¹⁹F in the d5/2–s1/2–d3/2 shell model with pairing and quadrupole forces, spin 1/2

¹⁹F is modelled as one proton and two neutrons outside an inert ¹⁶O core, in the finite basis of the orbits 0d5/2, 1s1/2 and 0d3/2 at ε = 0, 0.9 and 5.1 MeV. They interact only through isovector pairing of time-reversed states, with G = 0.8 MeV (so that a J = 0 pair in one orbit gains (j + ½)G), and the force −0.2 MeV·(r₁r₂/b²)² P₂(cos θ₁₂) between distinct nucleons, for oscillator orbitals of length b. Bound E, the lowest of the 19 levels with spin I = 1/2.

Bounds are rounded outwards (lower ones down, upper ones up). Gaps come from the printed numbers.

Diagonal elements of the interaction V, in MeV:
d5/2–d5/2, J = 0…5: −2.96, −0.37, −0.06, 0.23, 0.28, −0.20
d5/2–s1/2, J = 2, 3: 0.08, −0.40 (T = 0) and −0.08, 0.40 (T = 1)
d5/2–d3/2, J = 1…4: −0.43, 0.15, 0.22, −0.20 (T = 0) and −0.35, −0.04, 0.40, −0.08 (T = 1)
s1/2–s1/2, J = 0, 1: −0.80, 0
s1/2–d3/2, J = 1, 2: −0.40, −0.08 (T = 0) and 0.40, 0.08 (T = 1)
d3/2–d3/2, J = 0…3: −2.09, −0.10, 0.29, −0.10
Between J = 0 pairs in d5/2, s1/2, d3/2, V ≈ [−2.96, −2.08, −2.13; −2.08, −0.80, −1.70; −2.13, −1.70, −2.09].

Average over all determinants of protons (d5/2)¹, neutrons (d5/2)². Pair counts times means of the unrounded V, isospin 0 then 1, are (7/6)·(−0.080) + (11/6)·(−0.048) for d5/2–d5/2. With Σε = 0, this centroid, taken without regard to spin, is −0.18.

H is the sum over 3 pairs of V + (ε₁ + ε₂)/2, whose lowest eigenvalues, with their (J, T), are at least −4.915 (0, 1), −0.626 (1, 0), −0.506 (3, 0) and −0.373 (2, 1). So E ≥ 3·(−4.915) ≥ −14.75.

Minimizing ⟨H⟩ over two-body density matrices that obey necessary conditions gives a lower bound. Coupled to good angular momentum, the matrix has 63 entries, with ⟨I²⟩ = 3/4 and ⟨T²⟩ ≥ 3/4. D, Q and G require ⟨O†O⟩ ≥ 0 for O = aa, a†a† and a†a, and T1 and T2 require ⟨O†O + OO†⟩ ≥ 0 for a†a†a† and a†a†a, in blocks labelled by the rank and isospin of O. Where a row's optimum clearly violates a block not yet imposed, one is named.
conditions | blocks, largest size | E ≥ | gap | violated eigenvalue | time
D | 10, 5 | −11.41 | 156% | G(1, 0): −0.17 | 30 ms
DQ | 20, 5 | −11.41 | 156% | G(1, 0): −0.17 | 40 ms
DG | 22, 8 | −7.89 | 76% | T2(5/2, 1/2): −0.011 | 70 ms
DQG | 32, 8 | −7.89 | 76% | T2(5/2, 1/2): −0.011 | 80 ms
+T1 | 45, 22 | −7.89 | 76% | T2(5/2, 1/2): −0.011 | 0.2 s
+T2 | 60, 66 | −7.54 | 68% | – | 0.9 s
From above, diagonalization (128 states, 30 ms) gives −4.56. So −7.54 ≤ E ≤ −4.56 MeV, with the lower bound from the +T2 row, whose own certificate isn't printed. Gaps to that upper bound are shares of 4.38 MeV, the trial state's gain below the centroid.

In the trial state, the DQG certificate's squares make up its gap of 3.33 MeV (G 78%, D 22%). Of its 12 G blocks, these matter most. Listed, from unrounded values, are the lowest eigenvalue at the DQ optimum, the MeV lost if the block is dropped, its squares' value in the trial state, and the main transitions in its leading square.
block | eigenvalue | loss | value | transitions
(2, 0) | −0.11 | 0.17 | 0.93 | 41% s1/2→d5/2, 33% d5/2→s1/2, 12% d3/2→s1/2
(5, 0) | −0.06 | 0.15 | 0.12 | 100% d5/2→d5/2
(3, 0) | −0.11 | 0.15 | 0.88 | 77% d3/2→d5/2, 8% d3/2→d3/2, 8% d5/2→d3/2
(1, 0) | −0.17 | 0.13 | 0.61 | 33% d3/2→d5/2, 33% d3/2→d3/2, 15% d5/2→d5/2
(4, 0) | −0.04 | 0.028 | 0.05 | 90% d3/2→d5/2, 10% d5/2→d3/2

The orbits' occupations (uncertified), and the number of pairs in the fullest J = 0 isotriplet:
optimum | d5/2 | s1/2 | d3/2 | pairs
DQ | 2.06 | 0.67 | 0.27 | 2.32
DQG | 2.26 | 0.59 | 0.15 | 1.60
+T1 | 2.26 | 0.59 | 0.15 | 1.60
+T2 | 2.27 | 0.59 | 0.14 | 1.57
diagonalization | 1.54 | 1.36 | 0.10 | 1.03

With ⟨H⟩ ≤ −4.56 added, the last rung proves that the lowest state has, on average, 0.71 to 3.00 nucleons in d5/2, 0.00 to 2.14 in s1/2 and 0.00 to 1.01 in d3/2.